Dicke model of 4 qubits with a diamagnetic term

N = 4 qubits with Pauli matrices X, Y, Z couple to an untruncated mode through q = a + a† and y = ΣXᵢ/√N. In units of a's quantum,
H = a†a + ΣZᵢ + 0.1q² + 0.4qy.
Enclose the ground energy E over all spin sectors, and ⟨q²⟩.

Bounds and percentage ranges are rounded outwards (lower ends down, upper ends up), and product states' energies are rounded up. Gaps and percentage errors come from the printed numbers.

With |A|² = A†A, a†a = |a − a†|²/4 + q²/4 − 1/2, so the commuting coordinates x = (q, y) have the potential xᵀKx/4, with K = [1.4, 0.8; 0.8, 0]. The qubits' splitting is Δ = 2. If their total spin were an oscillator (Holstein–Primakoff), the squared frequencies would be the eigenvalues of diag(1, 2)(K + diag(0, 2)), so z² − 5.4z + 4.32 = 0 and z ≈ 0.977, 4.42. The unrounded roots estimate E as (Σ√z − 3)/2 − 4 ≈ −3.954286. A product state with ⟨X⟩ = 0, and each mode in its best Gaussian state, gives E ≤ −3.90839. Ritz's method on 405 permutation-symmetric states about it gives E ≤ −3.95360, a gain of C ≈ 0.0452.

From below, subtract |A|²/4 for one operator A on each mode and each qubit, as if the ground state were a Gaussian in x.
For a: A = (a − a†) + 1.126q + 0.259y. Its commutator leaves (1.126 − 1)/2 = 0.063.
For a qubit: A = −icY + 1.426(X − y/√4) + (0.362q + 1.402y)/√4. Its own X has the weight 1.426 + (1.402 − 1.426)/4 = 1.42, so c = 2/1.42 ≈ 1.40845 makes the commutator supply Z. In the sum over the group, Σ(X − y/√N)² = N − y² and its cross terms cancel, so the group costs 4(c² + 1.426²)/4 ≤ 4.01721.
Let W's rows be the linear forms in x that end each A. What is left of K is
K + diag(0, 1.426²) − WᵀW = [0.00108, 0.000842; 0.000842, 0.000791].
That is positive semidefinite, with the nonzero pivots 0.0011, 1.3e-4, so E ≥ 0.063 − 4.01721 = −3.95421.

With more digits, and with parts of W left out:
restriction | lower bound | gap/C | time
no x in the mode's A (adiabatic) | −4.501 | 12 | 9 ms
W diagonal | −4.329 | 8.3 | 9 ms
no q in the qubits' A | −4.028 | 1.6 | 8 ms
no y in the mode's A | −3.980 | 0.58 | 8 ms
no restriction | −3.95385 | 0.0055 | 8 ms
The oscillator estimate is too low by 0.96% to 1.6% of C.

Re-optimized squares give H + 0.01q² ≥ −3.9445 and H − 0.01q² ≥ −3.96338. Subtracting E ≤ −3.9536 and dividing shows 0.91 ≤ ⟨q²⟩ ≤ 0.978 in the ground state, where a's vacuum has 1.

With one thing changed, and C taken afresh in each row:
change | product state's energy (⟨X⟩ = 0) | oscillator estimate | E | gap/C
mode–qubit couplings × 0.25 | −3.9083920 | −3.9110588 | [−3.9110577, −3.9110568] | 3.4e-4
× 0.5 | −3.908392 | −3.919205 | [−3.919184, −3.919170] | 0.0013
× 0.75 | −3.908392 | −3.933304 | [−3.933183, −3.933114] | 0.0028
× 1.5 | −3.9083 | −4.0253 | [−4.0218, −4.0197] | 0.019
× 2 | −3.908 | −4.198 | [−4.157, −4.141] | 0.069
each N × 4 | −15.908392 | −15.954286 | [−15.954176, −15.954108] | 0.0015
each N × 20 | −79.908392 | −79.954286 | [−79.954265, −79.954250] | 3.3e-4